A wire network of five cells at flux 1/5 per square

1 1 2 2 ·
3 3 4 2 2
3 5 2 2 2

Equal digits mark the unit squares of one cell, and thin wires follow the cells' outlines. With f = 1/5 flux quanta per square, bound the lowest eigenvalue λ of (−i d/ds − a)², where a is the vector potential along a wire and junctions are Kirchhoff. In a superconductor, λ sets the Little–Parks shift of Tc.

Bounds are rounded outwards (lower ones down, upper ones up). Percentages come from the printed bounds.

From the picture's lower left corner, the junctions are at A(2, 3), B(0, 2), C(2, 2), D(2, 1), E(1, 0), F(2, 0). A ring of length P whose flux is δ from an integer costs at least (2πδ/P)². Share out each wire's kinetic energy among rings:

cells enclosed | wires | P | flux | level | share | share×level ≥
1 | AB AC BC | 6 | 2/5 | 4π²/225 | 1/6 | 0.0292
3 | BC BE CD DE | 8 | 3/5 | π²/100 | 1/6 | 0.0164
4 | CD CD′ | 4 | 1/5 | π²/100 | 1/3 | 0.0328
5 | DE DF EF | 4 | 1/5 | π²/100 | 1/3 | 0.0328
2, 4 | AC AF CD DF | 12 | 8/5 | π²/225 | 1/2 | 0.0219
3, 4 | BC BE CD′ DE | 10 | 4/5 | π²/625 | 1/3 | 0.0052
1, 2, 3, 4 | AB AF BE DE DF | 18 | 13/5 | 4π²/2025 | 1/6 | 0.0032
2, 3, 4, 5 | AC AF BC BE EF | 16 | 12/5 | π²/400 | 1/3 | 0.0082

No wire's shares may exceed 1 in all, and each wire collects share×level from every ring through it. The phase θ is for later.

wire | cells beside it | ℓ | θ = 2πf∫x dy | share used | cost per probability
AB | 1 | 3 | 0 | 1/3 | 0.0292 + 0.0032 = 0.0324
AC | 1, 2 | 1 | −4π/5 | 1 | 0.0292 + 0.0219 + 0.0082 = 0.0593
AF | 2 | 9 | −28π/5 | 1 | 0.0219 + 0.0032 + 0.0082 = 0.0333
BC | 1, 3 | 2 | 0 | 1 | 0.0292 + 0.0164 + 0.0052 + 0.0082 = 0.0590
BE | 3 | 3 | 0 | 1 | 0.0164 + 0.0052 + 0.0032 + 0.0082 = 0.0330
CD | 3, 4 | 1 | −4π/5 | 1 | 0.0164 + 0.0328 + 0.0219 = 0.0711
CD′ | 2, 4 | 3 | −6π/5 | 2/3 | 0.0328 + 0.0052 = 0.0380
DE | 3, 5 | 2 | −2π/5 | 1 | 0.0164 + 0.0328 + 0.0052 + 0.0032 = 0.0576
DF | 2, 5 | 1 | −4π/5 | 1 | 0.0328 + 0.0219 + 0.0032 = 0.0579
EF | 5 | 1 | 0 | 2/3 | 0.0328 + 0.0082 = 0.0410

The cheapest wire bounds the whole, so λ ≥ 0.0324, set by AB. From above, London's trial state has constant modulus. If its phase winds (0, 2, 1, 0, 0) times around the cells, its loop currents 2πj obey Kirchhoff's equations, with lengths as resistances and winding − flux as the source:

6j₁ − j₂ − 2j₃ = −2/5
−j₁ + 14j₂ − 3j₄ − j₅ = 2 − 7/5
−2j₁ + 8j₃ − j₄ − 2j₅ = 1 − 3/5
−3j₂ − j₃ + 4j₄ = −1/5
−j₂ − 2j₃ + 4j₅ = −1/5

Thus j ≈ (−0.051834, 0.033302, 0.027846, −0.018062, −0.027752), and Σj×(right side) ≈ 0.061016. Times 4π², over the total length 26, this gives λ ≤ 0.09265. The windings (0, 1, 1, 0, 0) give the next-lowest value, 0.1306.

Solving on each wire gives an exact count. The levels below k² number Σ⌊kℓ/π⌋ plus the negative pivots of the Hermitian matrix with diagonal Σ cot kℓ and off-diagonals −Σexp(iθ)/sin kℓ.

Here every kℓ is below π, so only the pivots count.

k | pivots, A to F | count
0.268 | 3.49, 3.06, 5.40, 6.33, 4.91, 0.00040 | 0
0.2681 | 3.48, 3.06, 5.40, 6.33, 4.91, −0.0073 | 1

The count gives 0.071824 ≤ λ ≤ 0.071878. The rings reach 45% of that upper bound, and London's exceeds it by 29%.

The three methods at this and other fields:

flux f | rings' bound, best shares | λ | London's bound | windings
1/16 | 0.0309 | 0.0482 to 0.0483 | 0.0491 | (0, 1, 0, 0, 0)
1/8 | 0.0281 | 0.0472 to 0.0473 | 0.0786 | (0, 1, 1, 0, 0)
3/16 | 0.0457 | 0.0800 to 0.0801 | 0.102 | (0, 2, 1, 0, 0)
1/5 | 0.0341 | 0.071824 to 0.071878 | 0.0927 | (0, 2, 1, 0, 0)
1/4 | 0.0353 | 0.0646 to 0.0647 | 0.116 | (0, 2, 1, 0, 0)
3/8 | 0.0280 | 0.0691 to 0.0692 | 0.149 | (1, 3, 1, 0, 0)
1/2 | 0.0436 | 0.0592 to 0.0593 | 0.194 | (1, 4, 2, 0, 0)